Seven quantum particles joined as a network of 17 bonds: bounds from springs

Seven distinguishable particles of mass 1 move in the one-dimensional continuum at zero total momentum. They are bonded along 12, 13, 14, 15, 16, 23, 24, 25, 26, 27, 34, 35, 36, 37, 45, 46, 56, and H = Σpᵢ²/2mᵢ + Σ_bonds v(r), with ħ = 1. Bound the ground-state energy E for v = √r and v = r⁴.

Bounds are rounded outwards (lower ones down, upper ones up), and the constants in their formulas in the safe direction. Percentages come from the printed numbers.

If the kinetic energy is at least Σap², with each p conjugate to its bond, then E is at least the sum of the lowest levels e(a) of ap² + v. The naive split divides each particle's 1/2m equally among its bonds. Any springs kr²/2 on the bonds give a split that wastes nothing: if their ground state has ⟨r²⟩ = (1/2)D on a bond, then a = kD²/2 and p = Σₗ⟨rₗ·r⟩pₗ/⟨r²⟩ (optimized Hall–Post). In the tables D, a and e are rounded down in turn, and sums count each bond of a row. For k = 1 the normal modes' z = ω² solve (z − 2)(z − 6)³(z − 7)² = 0, and are 2, 6, 6, 6, 7, 7, so Σω = ΣD ≈ 14.05.
bonds | naive a | D | a
12, 13, 24, 25, 26, 34, 35, 36 | 1/10 + 1/12 = 11/60 | 0.79509 | 0.31608
14, 15, 16, 45, 46, 56 | 1/10 + 1/10 = 1/5 | 0.81649 | 0.33332
23 | 1/12 + 1/12 = 1/6 | 0.75592 | 0.28570
27, 37 | 1/12 + 1/4 = 1/3 | 1.01924 | 0.51942

For v = √r, scaling gives e(a) ≥ 1.05961 a^(1/5). The best springs obey k ∝ 1/D^(3/4), solved by iteration (0.06 s) and rounded.
bond | naive e | e at k = 1 | tuned k | D | a | e
12 (×8) | 0.754 | 0.84159 | 0.97 | 0.81288 | 0.32047 | 0.84392
14 (×6) | 0.767 | 0.85058 | 0.95 | 0.83478 | 0.33100 | 0.84939
23 | 0.740 | 0.82476 | 1 | 0.77732 | 0.30211 | 0.83402
27 (×2) | 0.850 | 0.92950 | 0.74 | 1.15472 | 0.49334 | 0.91997
Summing over bonds gives E ≥ 13.074 (naive), 14.51996 (k = 1) and 14.52166 (tuned k). Parabolas α + 1.02 kr²/2 that touch v lie above it, so envelope theory gives Σα + (1/2)Σω ≤ 10.288 + 6.777 × √1.02, and E ≤ 17.133. A Gaussian with variances sD has ⟨H⟩ ≤ 1.6941/s + 13.438 s^(1/4), so E ≤ 14.648 at s = 0.578. Write it as exp(−ρ²/4s). Any function of this hyperradius ρ sees at most −1.1294∇² + 8.8654 √ρ in 6 dimensions, the operator that reproduces those terms, so E ≤ 14.611.
Thus 14.52166 ≤ E ≤ 14.611. Relative to the best upper bound, the three splits fall short by 11%, 0.62% and 0.61%, and the envelope misses by 17%. Tuning the springs closes 2% of the gap left at k = 1.

For v = r⁴, scaling gives e(a) ≥ 1.06036 a^(2/3). The best springs obey k ∝ D, solved by iteration (0.06 s) and rounded.
bond | naive e | e at k = 1 | tuned k | D | a | e
12 (×8) | 0.3422 | 0.49202 | 0.83 | 0.86768 | 0.31244 | 0.48823
14 (×6) | 0.3626 | 0.50975 | 0.85 | 0.88910 | 0.33596 | 0.51244
23 | 0.3211 | 0.45996 | 0.79 | 0.82338 | 0.26779 | 0.44053
27 (×2) | 0.5097 | 0.68517 | 1 | 1.03885 | 0.53960 | 0.70280
Summing over bonds gives E ≥ 6.2537 (naive), 8.82496 (k = 1) and 8.82661 (tuned k). Parabolas α + 1.63 kr²/2 that touch v lie below it, so envelope theory gives Σα + (1/2)Σω ≥ −2.0708 + 6.5120 × √1.63, and E ≥ 6.2431. A Gaussian with variances sD has ⟨H⟩ ≤ 1.6281/s + 40.808 s², so E ≤ 9.0048 at s = 0.271. Functions of its hyperradius see at most −1.0854∇² + 0.85017 ρ⁴ in 6 dimensions, so E ≤ 8.9328.
Thus 8.82661 ≤ E ≤ 8.9328. Relative to the best upper bound, the three splits fall short by 30%, 1.2% and 1.2%, and the envelope misses by 30%. Tuning the springs closes 2% of the gap left at k = 1.